Building a superpotential for the Debye-screened Cornell potential for bottomonium, one function at a time

In the continuum in three dimensions, H = −0.2∇² + V(r), in GeV and GeV⁻¹, for two quarks of mass 5, with V(r) = −0.5e^(−0.4r)/r + 0.5(1 − e^(−0.4r)). Bound the lowest level E with ℓ = 2 by factorizing H. Errors are relative to the binding energy below V(∞) = 0.5.

Bounds are rounded outwards (lower ones down, upper ones up). Errors come from the printed numbers, unless stated otherwise.

For ℓ = 2 and any φ(r), let A = d/dr − 3/r + φ. On reduced radial functions H = 0.2A†A + L, where L = V + 0.2(φ′ + 6φ/r − φ²), so E ≥ inf L (Barta), as A†A ≥ 0. If the solution of Au = 0 has a finite norm and energy, it gives the upper bound ⟨L⟩. Maximizing inf L is a convex problem. Of 27 candidate terms, each step adds the one that does best and can be rounded and proved in interval arithmetic, with near ties going to the shorter formula. A few of the others, picked by rank, are compared with it, using unrounded and uncertified optima. The tables give each step's bounds, L at a few radii, and the time to round and prove the lower bound. Errors are measured from the middle of the node count's interval.

1. Alone, 1/(20 + r) leaves an error of 42%. Using e^(−0.05r) instead would make it 1.2 times as large, and using 1/√r instead would make it 3.6 times as large. With φ = 18/(20 + r), L = 0.5 − 0.5e^(−0.4r)/r − 0.5e^(−0.4r) + 21.6/(r(20 + r)) − 68.4/(20 + r)² ≥ 0.4799, tightest at r ≈ 3.8. Here u = r³ (20 + r)⁻¹⁸.
2. Adding r e^(−r) removes 73% of the error. That gain would be 79% as large with r e^(−0.01r²), 25% with r/√(4 + r²) and under 1% with 1/r. With φ = 17.83/(20 + r) − 0.45r e^(−r), L = 0.5 − 0.5e^(−0.4r)/r − 0.5e^(−0.4r) + 21.396/(r(20 + r)) − 67.14778/(20 + r)² − 0.63e^(−r) + 0.09r e^(−r) + 3.2094r e^(−r)/(20 + r) − 0.0405r²e^(−2r) ≥ 0.4843, tightest at r ≈ 2.9 and 17. Here u = r³ (20 + r)^(−17.83) exp(−0.45e^(−r) − 0.45r e^(−r)).
3. Adding e^(−0.05r) removes 65% of the error. That gain would be 96% as large with r/√(400 + r²), 89% with r e^(−0.0025r²) and 65% with 1/r. With φ = 14/(20 + r) − 0.55r e^(−r) + 0.212e^(−0.05r), φ′ = −14/(20 + r)² + 0.55(r − 1)e^(−r) − 0.0106e^(−0.05r) and L ≥ 0.48533, tightest at r ≈ 4.7 and 15.
4. Adding e^(−0.5r) removes 91% of the error. That gain would be 95% as large with 1/(2 + r). With φ = 5.5/(20 + r) − 0.02r e^(−r) + 0.6799e^(−0.05r) − 0.5204e^(−0.5r), φ′ = −5.5/(20 + r)² + 0.02(r − 1)e^(−r) − 0.033995e^(−0.05r) + 0.2602e^(−0.5r) and L ≥ 0.48584, tightest at r ≈ 1.5, 4.1 and 9.3.
5. Adding r e^(−0.25r²) removes 55% of the error. That gain would be 94% as large with r/√(4 + r²). With φ = 5.5/(20 + r) − 0.09r e^(−r) + 19e^(−0.05r)/28 − 0.4777e^(−0.5r) + 0.00652r e^(−0.25r²), φ′ = −5.5/(20 + r)² + 0.09(r − 1)e^(−r) − 19e^(−0.05r)/560 + 0.23885e^(−0.5r) + 0.00326(2 − r²)e^(−0.25r²) and L ≥ 0.485869, tightest at r ≈ 1.6, 3.3, 5.5 and 8.6.

A validated node count gives 0.485893094 < E < 0.485893095.
step | lower | error | upper | error | L(1) | L(3.1) | L(4.8) | L(7.3) | L(10) | time
1 | 0.4799 | 42% | 0.48661 | 5.1% | 0.7031 | 0.4821 | 0.4817 | 0.4859 | 0.4859 | 9 ms
2 | 0.4843 | 11% | 0.485914 | 0.15% | 0.5484 | 0.4844 | 0.4854 | 0.4872 | 0.4867 | 30 ms
3 | 0.48533 | 4.0% | 0.4858997 | 0.047% | 0.53180 | 0.48608 | 0.48534 | 0.48622 | 0.48617 | 40 ms
4 | 0.48584 | 0.38% | 0.48589391 | 0.0058% | 0.486464 | 0.485893 | 0.485861 | 0.485903 | 0.485857 | 90 ms
5 | 0.485869 | 0.17% | 0.48589401 | 0.0065% | 0.48822 | 0.485872 | 0.485874 | 0.485877 | 0.485906 | 0.1 s

Refitting without one term multiplies the final unrounded error by 8.2 (1/(20 + r)), 2.7 (r e^(−r)), 31 (e^(−0.05r)), 11 (e^(−0.5r)) and 2.2 (r e^(−0.25r²)). At step 5 the dual optimum (uncertified), the lowest-energy distribution that these terms can't rule out, puts probabilities 0.044, 0.344, 0.392 and 0.220 at r ≈ 1.67, 3.38, 5.21 and 8.63. Its ⟨r⟩ ≈ 5.18 and ⟨V⟩ ≈ 0.391 compare with the true 5.18 and 0.391.